Quantum Max Cut on a truncated tetrahedron

On 12 qubits, hᵢⱼ = (1 − SWAPᵢⱼ)/2 projects on a singlet. Bound the top eigenvalue λ of Σ hᵢⱼ over the 18 edges 1–2, 1–11, 1–12, 2–3, 2–4, 3–4, 3–9, 4–5, 5–6, 5–7, 6–7, 6–12, 7–8, 8–9, 8–10, 9–10, 10–11, 11–12.

Bounds are rounded outwards (lower ones down, upper ones up). Percentages come from the printed bounds, and the share of λ that the matching achieves is rounded down.

Any state's score bounds λ from below. A maximum cut, {1,4,7,9,10,12} | {2,3,5,6,8,11}, misses 1–12, 2–3, 5–6, 9–10, and scores 14/2 as a product state. Singlets on the matching 1–11, 2–4, 3–9, 5–7, 6–12, 8–10 leave 1/4 on the other edges, and score 6 + 12/4 = 9.

From above, a star of d edges has Σh ≤ (d+1)/2, so the positive parts of 2⟨h⟩ − 1 form a fractional matching. Its dual, yᵢ + yⱼ ≥ 1 with y = 1/2 on every vertex, gives λ ≤ (18 + 6)/2 = 12.

Squares of Hermitian operators are nonnegative, and expand by h² = h and {hᵢⱼ, hᵢₖ} = (hᵢⱼ + hᵢₖ − hⱼₖ)/2. Images are under the 24 symmetries generated by (1 2)(3 11)(4 12)(5 6)(9 10), (3 4)(5 9)(6 10)(7 8)(11 12) and (1 9 5)(2 3 4)(6 11 8)(7 12 10).
  (9 − 6h₁,₂ − 4(h₁,₁₁ + h₁,₁₂))² = 81 − 48h₁,₂ − 36(h₁,₁₁ + h₁,₁₂) − 12(h₂,₁₁ + h₂,₁₂) − 8h₁₁,₁₂, weight 3, 12 images
  (3 − 2(h₁,₁₁ + h₁,₁₂ + h₁₁,₁₂))² = 9 − 6(h₁,₁₁ + h₁,₁₂ + h₁₁,₁₂), weight 8, 4 images
The weighted sum is ≥ 0, with constant 12×3×81 + 4×8×9 = 3204. Dropping non-edges, each coefficient of −h should reach 288:
  1–2, 3–9, 4–5, 6–12, 7–8, 10–11: 2×3×48 = 288
  12 edges like 1–11: 2×3×36 + 3×8 + 8×6 = 288
So λ ≤ 3204/288 = 11.125.

Diagonalization certifies 10.20091 ≤ λ ≤ 10.20092. Measured from the lower end, the stars are 18% off and these squares 9.1%. At level k of a hierarchy, a semidefinite program finds the best sum of squares of degree-k polynomials in Paulis or swaps:
  Pauli level 1 (5 moments): λ ≤ 13.5001, 32% off
  swap level 1 (82 moments): λ ≤ 10.5347, 3.3% off
  Pauli level 2 (82 moments, 0.1 s): λ ≤ 10.2510, 0.49% off
  swap level 1 plus products of two edges (305 moments, 0.6 s): λ ≤ 10.20101, <0.001% off

Uncertified ⟨h⟩ at swap level 1 (in brackets, the top eigenstate), for one edge of each symmetry class: 0.79 (0.84) on 1–2, 0.48 (0.43) on 1–11.

Total spin 6 scores 0. For each lower total spin S, the top eigenvalue, and its bound from swap level 1 with ⟨hS²⟩ = S(S+1)⟨h⟩ imposed:
  S = 5, irrep [11,1], dimension 12 − 1 = 11: 2.5; bound 2.810
  S = 4, irrep [10,2], dimension 66 − 12 = 54: 4.887; bound 5.459
  S = 3, irrep [9,3], dimension 220 − 66 = 154: 6.930; bound 7.543
  S = 2, irrep [8,4], dimension 495 − 220 = 275: 8.526; bound 9.051
  S = 1, irrep [7,5], dimension 792 − 495 = 297: 9.513; bound 10.057
  S = 0, irrep [6,6], dimension 924 − 792 = 132: 10.201; bound 10.535
Only S = 0 has a bound reaching λ.

By the printed squares alone, the matching achieves 9/11.125 ≥ 80.8% of λ.